Raising a lower bound with cutting planes, one fixed square at a time: 5 electrons in 5 orbitals of the radical [CH2]CN=C

The radical C₃H₆N (SMILES [CH2]CN=C, with its heavy atoms numbered from the left). Bond lengths in Å: C1–C2 1.47; C2–N 1.45. We keep 5 electrons in 5 delocalized ROHF/6-31G orbitals of the doublet, named by their main parts, and freeze the other 26. Filled in the mean field: 1 = σ(C2–N) + σ(C1–C2), 2 = σ(C2–N) − σ(C1–C2). Half filled: 3 = p(C1). Empty: 4 = σ*(C2–N) + σ*(C1–C2), 5 = σ*(C2–N) − σ*(C1–C2).

Let a_p and b_p remove an up and a down electron from orbital p, and E_pq = a_p†a_q + b_p†b_q. Then H = Σ h_pq E_pq + ½ Σ (pq|rs) (E_pq E_rs − δ_qr E_ps) is defined by these rounded integrals, with h_pq = h_qp and (pq|rs) = (qp|rs) = (rs|pq). Any others are set to zero. That can drop small repulsion integrals. With that and the rounding, this H is only a model of the active space. Energies are in millihartree.
h11 = −2797, h22 = −2538, h33 = −1802, h44 = −1639, h55 = −1729, h12 = 85, h13 = −34, h14 = −102, h15 = −135, h23 = 21, h24 = −41, h25 = 6, h34 = −33, h35 = −23, h45 = −15
(11|11) = 626, (11|22) = 531, (11|33) = 343, (11|44) = 561, (11|55) = 532, (22|22) = 551, (22|33) = 396, (22|44) = 507, (22|55) = 540, (33|33) = 543, (33|44) = 299, (33|55) = 447, (44|44) = 608, (44|55) = 476, (55|55) = 610
(12|12) = 145, (13|13) = 18, (14|14) = 84, (15|15) = 87, (23|23) = 32, (24|24) = 92, (25|25) = 88, (34|34) = 15, (35|35) = 27, (45|45) = 57
(11|12) = 43, (11|15) = 61, (11|23) = −37, (11|25) = −43, (11|34) = 26, (11|45) = 55, (22|12) = −40, (22|14) = 17, (22|15) = 25, (22|24) = 22, (22|35) = 13, (22|45) = −16, (33|12) = −94, (33|13) = 19, (33|14) = 33, (33|15) = −39, (33|23) = 27, (33|24) = −18, (33|25) = 91, (33|34) = −39, (33|45) = −50, (44|12) = 80, (44|13) = −22, (44|15) = 48, (44|23) = −25, (44|24) = 25, (44|25) = −74, (44|34) = 28, (44|35) = 18, (44|45) = 46, (55|12) = −89, (55|13) = 17, (55|14) = 57, (55|15) = 51, (55|24) = 26, (55|25) = 18, (55|45) = −26
(12|13) = −27, (12|14) = −51, (12|23) = −25, (12|24) = −30, (12|25) = −53, (12|34) = 26, (12|45) = 69, (13|14) = 16, (13|25) = 12, (13|35) = −17, (14|15) = 41, (14|24) = 60, (14|25) = 25, (14|34) = −18, (14|45) = −26, (15|24) = 53, (15|25) = −52, (15|45) = 14, (23|24) = 12, (23|25) = 16, (23|34) = −15, (23|35) = 20, (23|45) = −21, (24|25) = −26, (24|45) = −32, (25|34) = −21, (25|45) = −30, (34|45) = 19

E₀ is the lowest energy of this finite-basis H for 5 electrons with total spin 1/2. ⟨H⟩ is linear in the moments γ_pq = ⟨E_pq⟩ and Γ(pq|rs) = ⟨E_pq E_rs⟩ − δ_qr γ_ps, the spin-free one- and two-electron reduced density matrices (RDMs). As H is real, we can take the state to be real, with γ_pq = γ_qp and Γ(pq|rs) = Γ(rs|pq) = Γ(qp|sr). Minimizing ⟨H⟩ over all values of the moments that meet a chosen set of necessary conditions is a semidefinite program, and gives a lower bound (the variational 2-RDM method, or bootstrap).

Our operators are the excitations E_pq, the triplet excitations M_pq = √6 b_p†a_q, the singlet pairs S_pq = b_q a_p + b_p a_q, the triplet pairs T_pq = √6 a_q a_p, the hole pairs S† and T†, and c_p = √2 a_p and c†. The square roots only clear fractions. Averaging a state over all directions of its spin leaves γ and Γ unchanged, so we always do so, for trial states too. Then γ and Γ determine the averages of our operators' products. Normal ordering gives
⟨E_pq†E_rs⟩ = δ_pr γ_qs + Γ(qp|rs)
⟨S_pq†S_rs⟩ = Γ(pr|qs) + Γ(ps|qr)
⟨T_pq†T_rs⟩ = Γ(pr|qs) − Γ(ps|qr)
For holes, add 2δ_pq w_rs + 2δ_rs w_pq − δ_ps w_rq − δ_rq w_ps to each Γ(pq|rs), where w = δ − γ.

The N-representability conditions that we impose are:
- Sum rules, two for the number of electrons and one for the total spin: Σ γ_pp = 5, Σ_r Γ(pq|rr) = 4γ_pq and Σ Γ(pq|qp) = −4.
- Box bounds: 0 ≤ γ_pp ≤ 2, 0 ≤ Γ(pp|qq) ≤ 4, and any other γ is within ±1 and Γ within ±2.
- ⟨A†A⟩ ≥ 0 for each single operator A above.
- The square O†O has ⟨O†O⟩ ≥ 0 for every real combination O of the operators in a chosen basis, so that their moment matrix ⟨A†B⟩ is positive semidefinite. It has a block for each type of operator, and the constant 1 counts as type E. Complete blocks give the P (S, T), Q (S†, T†) and G (E, M) conditions.

This H is small enough to diagonalize, so we do that first. To make a trial state, we take the main kets of the exact lowest state, and optimize and round their amplitudes. This trial state, which we don't normalize, gives an upper bound. In its kets, pq creates the singlet pair a_p†b_q† + a_q†b_p†, pp creates a_p†b_p†, and a lone p creates a_p†.
ψ = 200|11 22 3⟩ − 10|11 44 3⟩ − 9|11 55 3⟩ − 8|22 55 3⟩ − 7|22 44 3⟩ + 6|12 44 3⟩ + 5|11 23 4⟩ + 5|11 35 2⟩ − 5|12 55 3⟩ + 4|11 22 4⟩ + 4|11 22 5⟩ − 4|22 45 3⟩ + 3|11 25 4⟩ + 3|11 45 3⟩ + 3|12 45 3⟩ − 3|22 35 1⟩ + 2|11 25 3⟩ + 2|11 33 4⟩ + 2|11 33 5⟩ + 2|14 22 3⟩ − 2|15 24 3⟩ − 2|22 44 1⟩ + |44 55 3⟩
Its energy is U ≈ −8064.597, and its correlation energy, counted from its first ket, is 32. The orbitals hold 1.99, 1.98, 1.00, 0.02 and 0.02 electrons, each rounded separately. By the gap we mean U minus the lower bound, and by a gain or loss a rise or fall of the lower bound. We also solve with complete blocks beforehand, and use that bound and E₀ to judge our progress and decide when to stop.

We start with these operators in the basis:
Complete blocks: M, T†
The bound is then −8348.7.

Instead of enlarging the basis, we now add cutting planes: single conditions ⟨O†O⟩ ≥ 0, in which O has up to 5 terms with fixed coefficients. The most violated cut on a few operators is the lowest eigenvector of their moment matrix at the minimizer. We also try 1 − θ times that matrix plus θ times the trial state's, which favours an O that nearly annihilates ψ. The eigenvectors are scaled and rounded to integers.

If the square averages to −v at the minimizer and to s in ψ, then moving the minimizer a fraction v/(v + s) of the way to ψ satisfies the cut. So its gain has the ceiling gap × v/(v + s). At each step we search all the operators, in the basis or not, for small sets that give a violated cut, and shortlist up to ten by cheap estimates that use ψ. We make their cuts for θ = 0, 0.5, 0.8 and 0.95, and discard any that the minimizer satisfies. We try the rest by solving again, and keep the best. Those that we show or work through are picked afterwards: the winner, and a random sample that favours cuts from the same set. Choices are made before rounding, and ties or very near ties are broken arbitrarily. Gains, losses and computed bounds follow from the rounded gaps, so a very small gain or loss shows as zero. Moments, matrix entries, weights and other diagnostics are each rounded from unrounded values, so they can disagree in the last digits, or show as zero when small. Numbers are computed in floating point unless they are called proved. Proved bounds are rounded outwards, and the windows between them come from the printed numbers. By the minimizer we mean the optimal moments, taken near their analytic centre if they aren't unique.

The dual solution is a certificate: it writes ⟨H⟩ as the bound plus nonnegative terms, such as weighted squares. A term's slack is its value in ψ, so the slacks add up to the gap and show where the bound, or ψ, falls short. In a tight certificate, an operator's square can therefore have a large weight only if the operator nearly annihilates ψ. A certificate's split into squares isn't unique, so squares that we quote in different places can come from different splits.

Step 1. The gap is 284.1. We try 17 cuts, and show 6.
Slack in each block or other part of the certificate, leaving out any that rounds to zero: single operators 2, M 224, T† 58.
Terms with most slack, taking at most one from each block: the square of M24 + 0.81 M44 + 0.79 M14 + 0.79 M15 + … with weight 26 has 76; the square of T23† − 0.54 T13† − 0.51 T35† + 0.26 T34† + … with weight 51 has 54.
The minimizer has γ44 = 0.42 (0.02 in ψ) and Γ(12|44) = −0.38 (−0.01 in ψ; coefficient 160 in ⟨H⟩, counting every term with this moment). For A = S14†, B = S24† and C = S22†,
⟨A†A⟩ = 2 − γ11 − γ44 + Γ(11|44) + Γ(14|41) = 0
⟨A†B⟩ = −γ12 + Γ(12|44) + Γ(14|42) = −0.49, ⟨B†B⟩ = 2 − γ22 − γ44 + Γ(22|44) + Γ(24|42) = 0.02
⟨A†C⟩ = 2Γ(12|42) = 0.17, ⟨B†C⟩ = −2γ24 + 2Γ(22|24) = 0.36, ⟨C†C⟩ = 4 − 4γ22 + 2Γ(22|22) = 0.53
In ψ, these entries are 0.006; −0.004, 0.01; 0.00, −0.002, 0.02.
θ | O | ⟨O†O⟩ | in ψ | ceiling | gain
0 | 2A + 2B − C | −5.4 | 0.06 | 281 | 51.7
0 | 2 E21 − 2 E25 − 2 E33 + E11 + E44 | −11 | 0.1 | 282 | 95.2
0.8 | 2 E21 − 2 E25 − 2 E33 + 2 E45 + E11 | −14 | 0.1 | 282 | 93.0
0.95 | 9 S33 + 9 S55 + 7 S44 + S11 + S22 | −115 | 1.0 | 282 | 14.2
0 | 2 S11† + 2 S22† + S33† + S44† + S55† | −14 | 5.5 | 204 | 69.5
0 | 2 S11† + 2 S22† + S44† + S55† | −11 | 5.5 | 189 | 54.2
We keep the square of 2 E21 − 2 E25 − 2 E33 + E11 + E44. To see why E33 and E11 go together, note that E33|11 22 3⟩ = 0.5 E11|11 22 3⟩. So this ket of ψ is annihilated by E33 − 0.5 E11. Its square averages to 0.006 in ψ, against 1.0 for E33 alone.

Step 2. The gap is 188.9. We try 18 cuts, and show 5.
Slack by part: single operators 3, cuts 2, M 172, T† 12.
The minimizer has Γ(34|53) = −0.29 (0.00 in ψ; coefficient 0 in ⟨H⟩) and Γ(33|45) = 0.27 (0.00 in ψ; coefficient −100 in ⟨H⟩). For A = T34 and B = T35,
⟨A†A⟩ = Γ(33|44) − Γ(34|43) = 0.08
⟨A†B⟩ = Γ(33|45) − Γ(34|53) = 0.56, ⟨B†B⟩ = Γ(33|55) − Γ(35|53) = 0
In ψ, these entries are 0.02; 0.00, 0.02.
θ | O | ⟨O†O⟩ | in ψ | ceiling | gain
0 | A − B | −1.0 | 0.04 | 182 | 16.4
0.8 | E12 + E21 + E45 + E54 | −2.4 | 0.04 | 186 | 38.7
0.8 | 6 S44 + 4 S55 + S11 + S22 | −24 | 2.7 | 170 | 30.8
0 | 2 S11† + 2 S22† + S33† + S44† + S55† | −13 | 5.5 | 133 | 51.0
0.8 | 5 S11† + 5 S22† + S44† + S55† | −30 | 2.7 | 173 | 33.3
We keep the square of 2 S11† + 2 S22† + S33† + S44† + S55†. Since S22† puts an electron into the nearly full σ(C2–N) − σ(C1–C2), it nearly annihilates ψ, and its square averages to only 0.020 there.

Step 3. The gap is 137.9. We try 16 cuts, and show 6.
Slack by part: single operators 4, cuts 40, M 89, T† 5.
Terms with most slack: the square of S11† + S22† + 0.5 S33† + 0.5 S44† + … with weight 28 has 38; the square of M14 + 0.59 M24 − 0.51 M54 + 0.46 M15 + … with weight 54 has 31.
The minimizer has Γ(11|22) = 3.48 (3.94 in ψ) and γ44 = 0.19 (0.02 in ψ). For A = S12†, B = S14† and C = S24†,
⟨A†A⟩ = 2 − γ11 − γ22 + Γ(11|22) + Γ(12|21) = 0.04
⟨A†B⟩ = −γ24 + Γ(11|24) + Γ(12|41) = 0.12, ⟨B†B⟩ = 2 − γ11 − γ44 + Γ(11|44) + Γ(14|41) = 0
⟨A†C⟩ = −γ14 + Γ(12|24) + Γ(14|22) = 0.087, ⟨B†C⟩ = −γ12 + Γ(12|44) + Γ(14|42) = −0.19, ⟨C†C⟩ = 2 − γ22 − γ44 + Γ(22|44) + Γ(24|42) = 0
In ψ, these entries are 0.009; 0.002, 0.006; −0.002, −0.004, 0.01.
θ | O | ⟨O†O⟩ | in ψ | ceiling | gain
0 | A − B − C | −0.75 | 0.017 | 135 | 21.5
0.95 | 2B + 2C − A | −2.3 | 0.04 | 136 | 25.4
0.8 | 2 E12 − 2 E14 + 2 E54 + E21 + E34 | −5.6 | 0.11 | 135 | 32.7
0.5 | 2 E14 − 2 E54 − E21 − E34 | −3.1 | 0.12 | 133 | 17.9
0.8 | 7 S14† + 7 S24† − 5 S12† − 4 S11† − S44† | −54 | 2.5 | 132 | 27.7
0.5 | S14† + S24† | −0.38 | 0.008 | 135 | 19.8
We keep the square of 2 E12 − 2 E14 + 2 E54 + E21 + E34. Since E34 takes an electron from the nearly empty orbital 4, it nearly annihilates ψ, and its square averages to only 0.0087 there.

Step 4. The gap is 105.2. We try 17 cuts, and show 8.
The minimizer has Γ(15|24) = −0.45 (−0.07 in ψ; coefficient 106 in ⟨H⟩). For A = E15, B = E24, C = E42 and D = E51,
⟨A†A⟩ = γ55 + Γ(15|51) = 0
⟨A†B⟩ = Γ(15|42) = −0.03, ⟨B†B⟩ = γ44 + Γ(24|42) = 0.02
⟨A†C⟩ = Γ(15|24) = −0.45, ⟨B†C⟩ = Γ(24|24) = −0.21, ⟨C†C⟩ = γ22 + Γ(24|42) = 1.79
⟨A†D⟩ = Γ(15|15) = −0.20, ⟨B†D⟩ = Γ(15|24) = −0.45, ⟨C†D⟩ = Γ(15|42) = −0.03, ⟨D†D⟩ = γ11 + Γ(15|51) = 1.78
In ψ, these entries are 0.008; 0.008, 0.01; −0.07, −0.10, 1.98; −0.08, −0.07, 0.01, 1.98.
θ | O | ⟨O†O⟩ | in ψ | ceiling | gain
0 | 3A + 3B + C + D | −4.7 | 2.4 | 70 | 8.1
0.5 | 4A + 4B + C + D | −7.6 | 2.0 | 83 | 10.5
0.8 | 7A + 6B + C + D | −15 | 1.3 | 97 | 11.8
0.95 | 11A + 8B + C + D | −25 | 1.0 | 101 | 10.5
0.8 | 6 E15 + 6 E24 + E51 | −7.5 | 1.4 | 89 | 6.6
0.95 | S14 + S24 | −0.21 | 0.010 | 100 | 7.0
0.95 | S14† + S24† | −0.22 | 0.008 | 102 | 4.8
0.95 | T34 − T35 | −0.43 | 0.042 | 96 | 3.1
We keep the square of 7 E15 + 6 E24 + E42 + E51.

Step 5. The gap is 93.4. We try 18 cuts, and show 5.
Terms with most slack: the square of S11† + S22† + 0.5 S33† + 0.5 S44† + … with weight 17 has 24; the square of M14 + 0.79 M24 + 0.59 M15 − 0.44 M54 + … with weight 41 has 23.
The minimizer has Γ(44|55) = 0.17 (0.00 in ψ) and Γ(12|55) = 0.09 (0.01 in ψ; coefficient −178 in ⟨H⟩). For A = E12, B = E44 and C = E55,
⟨A†A⟩ = γ22 + Γ(12|21) = 0.032
⟨A†B⟩ = Γ(12|44) = −0.073, ⟨B†B⟩ = γ44 + Γ(44|44) = 0.123
⟨A†C⟩ = Γ(12|55) = 0.09, ⟨B†C⟩ = Γ(44|55) = 0.168, ⟨C†C⟩ = γ55 + Γ(55|55) = 0.143
In ψ, these entries are 0.017; −0.01, 0.028; 0.0085, 0.004, 0.025.
θ | O | ⟨O†O⟩ | in ψ | ceiling | gain
0 | A + B − C | −0.36 | 0.025 | 87 | 7.3
0.95 | 3A + 2B − 2C | −1.9 | 0.11 | 88 | 6.5
0.8 | 2 E23 + 2 E33 − 2 E45 − E11 | −1.9 | 0.10 | 89 | 4.5
0 | E12 + E21 + E44 − E55 | −0.75 | 0.021 | 91 | 10.3
0.95 | S14 + S24 | −0.21 | 0.010 | 89 | 6.4
We keep the square of E12 + E21 + E44 − E55.

Step 6. The gap is 83.1. We try 17 cuts, and show 4.
Slack by part: single operators 1, cuts 26, M 55, T† 1.
The minimizer has Γ(34|53) = −0.21 (0.00 in ψ; coefficient 0 in ⟨H⟩) and Γ(33|45) = 0.12 (0.00 in ψ; coefficient −100 in ⟨H⟩). For A = T34 and B = T35,
⟨A†A⟩ = Γ(33|44) − Γ(34|43) = 0.12
⟨A†B⟩ = Γ(33|45) − Γ(34|53) = 0.325, ⟨B†B⟩ = Γ(33|55) − Γ(35|53) = 0.17
In ψ, these entries are 0.023; 0.0004, 0.02.
θ | O | ⟨O†O⟩ | in ψ | ceiling | gain
0 | A − B | −0.36 | 0.042 | 74 | 2.3
0 | 2 E33 − 2 E54 − E11 − E15 − E34 | −1.7 | 0.09 | 79 | 5.7
0 | 2 S33 + 2 S55 + S44 | −3.7 | 0.14 | 80 | 4.9
0.5 | 6 S33† + 5 S22† + 4 S11† + S44† + S55† | −19 | 3.3 | 71 | 3.5
We keep the square of 2 E33 − 2 E54 − E11 − E15 − E34.

Step 7. The gap is 77.4. We try 17 cuts, and show 6.
The minimizer has Γ(35|35) = −0.18 (0.00 in ψ; coefficient 27 in ⟨H⟩). For A = S33 and B = S55,
⟨A†A⟩ = 2Γ(33|33) = 0.01
⟨A†B⟩ = 2Γ(35|35) = −0.358, ⟨B†B⟩ = 2Γ(55|55) = 0.125
In ψ, these entries are 0.00; 0, 0.02.
θ | O | ⟨O†O⟩ | in ψ | ceiling | gain
0 | A + B | −0.58 | 0.020 | 75 | 2.5
0.95 | 2A + B | −1.3 | 0.02 | 76 | 2.2
0.5 | 5 E24 + 4 E14 + 4 E35 + E42 + E53 | −8.6 | 2.0 | 63 | 3.3
0.95 | 15 E35 − 13 E33 + 12 E34 + 6 E22 | −74 | 4.2 | 73 | 2.6
0 | 4 S22† + 4 S33† + 3 S11† + S44† + S55† | −12 | 4.0 | 58 | 5.3
0.5 | S14† + S24† | −0.13 | 0.008 | 73 | 1.9
We keep the square of 4 S22† + 4 S33† + 3 S11† + S44† + S55†.

Step 8. The gap is 72.1. We try 9 cuts, and show 7.
The minimizer has Γ(35|35) = −0.23 (0.00 in ψ; coefficient 27 in ⟨H⟩) and Γ(34|34) = −0.13 (0.00 in ψ; coefficient 15 in ⟨H⟩). For A = S33, B = S44 and C = S55,
⟨A†A⟩ = 2Γ(33|33) = 0.135
⟨A†B⟩ = 2Γ(34|34) = −0.27, ⟨B†B⟩ = 2Γ(44|44) = 0.03
⟨A†C⟩ = 2Γ(35|35) = −0.47, ⟨B†C⟩ = 2Γ(45|45) = −0.06, ⟨C†C⟩ = 2Γ(55|55) = 0.17
In ψ, these entries are 0.00; 0, 0.02; 0, 0.01, 0.02.
θ | O | ⟨O†O⟩ | in ψ | ceiling | gain
0 | A + B + C | −1.3 | 0.06 | 69 | 5.7
0.8 | 2A + 2C + B | −3.8 | 0.14 | 70 | 5.1
0.95 | 2A + B + C | −2.3 | 0.06 | 70 | 5.0
0.8 | S33 + S55 | −0.63 | 0.020 | 70 | 2.9
0.95 | 2 S14† + 2 S24† + S13† | −1.0 | 0.04 | 69 | 5.2
0.95 | S14† + S24† | −0.17 | 0.008 | 69 | 3.7
0.5 | T25 − T34 + T35 + T45 | −0.94 | 0.064 | 68 | 4.3
We keep the square of S33 + S44 + S55.

Step 9. The gap is 66.4. We try 23 cuts, and show 8.
Terms with most slack: the square of M14 + 0.83 M24 + 0.7 M15 − 0.39 M25 + … with weight 50 has 20.
The minimizer has Γ(14|42) = −0.07 (0.01 in ψ; coefficient 120 in ⟨H⟩) and Γ(24|35) = −0.23 (−0.01 in ψ; coefficient 0 in ⟨H⟩). For A = E14, B = E24, C = E35 and D = E42,
⟨A†A⟩ = γ44 + Γ(14|41) = 0.025
⟨A†B⟩ = Γ(14|42) = −0.074, ⟨B†B⟩ = γ44 + Γ(24|42) = 0.034
⟨A†C⟩ = Γ(14|53) = −0.026, ⟨B†C⟩ = Γ(24|53) = −0.03, ⟨C†C⟩ = γ55 + Γ(35|53) = 0.01
⟨A†D⟩ = Γ(14|24) = −0.14, ⟨B†D⟩ = Γ(24|24) = −0.20, ⟨C†D⟩ = Γ(24|35) = −0.23, ⟨D†D⟩ = γ22 + Γ(24|42) = 1.81
In ψ, these entries are 0.006; 0.006, 0.01; 0.001, 0.00, 0.01; −0.06, −0.10, −0.01, 1.98.
θ | O | ⟨O†O⟩ | in ψ | ceiling | gain
0 | 3A + 3B + 3C + D | −3.3 | 1.3 | 48 | 3.3
0.5 | 5A + 5B + 4C + D | −7.7 | 1.2 | 57 | 3.6
0.8 | 7A + 7B + 5C + D | −13 | 1.3 | 60 | 3.2
0.95 | 11A + 8B + 5C + D | −20 | 1.7 | 61 | 2.6
0.95 | 37 S44 + 36 S55 + 4 S22 + 3 S11 | −149 | 2.6 | 65 | 0.7
0.8 | S33 − S35 | −0.22 | 0.009 | 64 | 0.7
0.5 | 6 S11† + 6 S22† + S44† + S55† | −10 | 2.0 | 55 | 2.6
0.95 | S14† + S24† | −0.14 | 0.008 | 63 | 2.4
We keep the square of 5 E14 + 5 E24 + 4 E35 + E42.

Step 10. The gap is 62.8. We try 17 cuts, and show 6.
The minimizer has Γ(25|34) = 0.33 (0.03 in ψ; coefficient −42 in ⟨H⟩) and Γ(34|53) = −0.08 (0.00 in ψ; coefficient 0 in ⟨H⟩). For A = T34, B = T35, C = T45 and D = T23,
⟨A†A⟩ = Γ(33|44) − Γ(34|43) = 0.12
⟨A†B⟩ = Γ(33|45) − Γ(34|53) = 0.144, ⟨B†B⟩ = Γ(33|55) − Γ(35|53) = 0.12
⟨A†C⟩ = Γ(34|45) − Γ(35|44) = 0.123, ⟨B†C⟩ = Γ(34|55) − Γ(35|54) = −0.075, ⟨C†C⟩ = Γ(44|55) − Γ(45|54) = 0.153
⟨A†D⟩ = Γ(23|34) − Γ(24|33) = 0.14, ⟨B†D⟩ = Γ(23|35) − Γ(25|33) = −0.09, ⟨C†D⟩ = Γ(24|35) − Γ(25|34) = −0.50, ⟨D†D⟩ = Γ(22|33) − Γ(23|32) = 2.81
In ψ, these entries are 0.023; 0.00, 0.02; −0.001, 0.0004, 0.0014; 0.076, −0.03, −0.044, 2.97.
θ | O | ⟨O†O⟩ | in ψ | ceiling | gain
0 | 3A − 3B − 3C − D | −4.2 | 2.5 | 39 | 1.9
0.5 | 5A − 5C − 4B − D | −10 | 2.5 | 50 | 2.4
0.8 | 8A − 8C − 7B − D | −26 | 3.3 | 56 | 2.1
0.95 | 20C − 9A + 7B + D | −28 | 3.3 | 56 | 0.4
0.95 | S33 − S35 | −0.27 | 0.009 | 61 | 0.8
0.5 | 6 S11† + 6 S22† + S44† + S55† | −6.4 | 2.0 | 48 | 1.3
We keep the square of 5 T34 − 5 T45 − 4 T35 − T23.

Step 11. The gap is 60.4. We try 13 cuts, and show 4.
Slack by part: cuts 13, M 46, T† 1.
The minimizer has γ44 = 0.10 (0.02 in ψ) and Γ(14|41) = −0.05 (−0.01 in ψ; coefficient 84 in ⟨H⟩). For A = S14† and B = S15†,
⟨A†A⟩ = 2 − γ11 − γ44 + Γ(11|44) + Γ(14|41) = 0
⟨A†B⟩ = −γ45 + Γ(11|45) + Γ(14|51) = −0.047, ⟨B†B⟩ = 2 − γ11 − γ55 + Γ(11|55) + Γ(15|51) = 0.04
In ψ, these entries are 0.00604; −0.0014, 0.008.
θ | O | ⟨O†O⟩ | in ψ | ceiling | gain
0 | 2A + B | −0.15 | 0.027 | 51 | 1.3
0.5 | E12 + E21 + E45 + E54 | −0.29 | 0.039 | 53 | 1.6
0 | 4 E33 − 3 E35 − 3 E44 − 2 E22 + 2 E25 | −3.9 | 0.28 | 56 | 1.5
0.5 | 6 S44 + 6 S55 + 3 S34 + S11 + S22 | −10 | 2.0 | 50 | 2.0
We keep the square of 6 S44 + 6 S55 + 3 S34 + S11 + S22.

Steps 12 to 14, showing only what we keep:
step | gap | θ | O | ⟨O†O⟩ | in ψ | ceiling | gain
12 | 58.4 | 0 | 3 E25 + 2 E23 + 2 E33 − E11 − E43 | −1.7 | 0.83 | 39 | 1.6
13 | 56.8 | 0 | 2 E33 − 2 E35 − E22 − E34 − E44 | −1.1 | 0.07 | 53 | 1.7
14 | 55.1 | 0 | 4 S11† + 4 S12† − 4 S13† + S44† + S45† | −5.7 | 3.1 | 36 | 2.0

With 14 cuts, the bound is −8117.7 and the gap is 53.1. We stop here to keep the program small. These are the cuts' weights in the final certificate, and what each is now worth:
step | gain when added | weight now | loss if removed now
1 | 95.2 | 16 | 38.1
2 | 51.0 | 0 | 0.0
3 | 32.7 | 15 | 18.3
4 | 11.8 | 2.1 | 21.4
5 | 10.3 | 36 | 12.4
6 | 5.7 | 6.3 | 3.6
7 | 5.3 | 0.58 | 7.6
8 | 5.7 | 5.5 | 2.6
9 | 3.6 | 0.48 | 0.7
10 | 2.4 | 0.21 | 0.4
11 | 2.0 | 0.58 | 3.9
12 | 1.6 | 2.8 | 3.4
13 | 1.7 | 3.8 | 2.0
14 | 2.0 | 0.85 | 2.0
Putting the cuts' terms into the basis instead (36 more operators), so that the solver can choose the coefficients, leaves a gap of 20.31.

Completing every block, which gives all of P, Q and G, would leave a gap of 5.82. Adding the T1 and T2 conditions as well, ⟨O†O + OO†⟩ ≥ 0 for every cubic O, would leave 0.982.

The sum-of-squares certificate for the conditions that we chose, rounded to rational numbers and verified in exact arithmetic, proves E₀ ≥ −8117.7.

With the trial state, we have proved −8117.7 ≤ E₀ ≤ −8064.5, a window of 53.2, or 1.7 times ψ's correlation energy. Our earlier diagonalization gave E₀ ≈ −8065.3, so the lower bound is off by 52.4 and the upper by 0.8.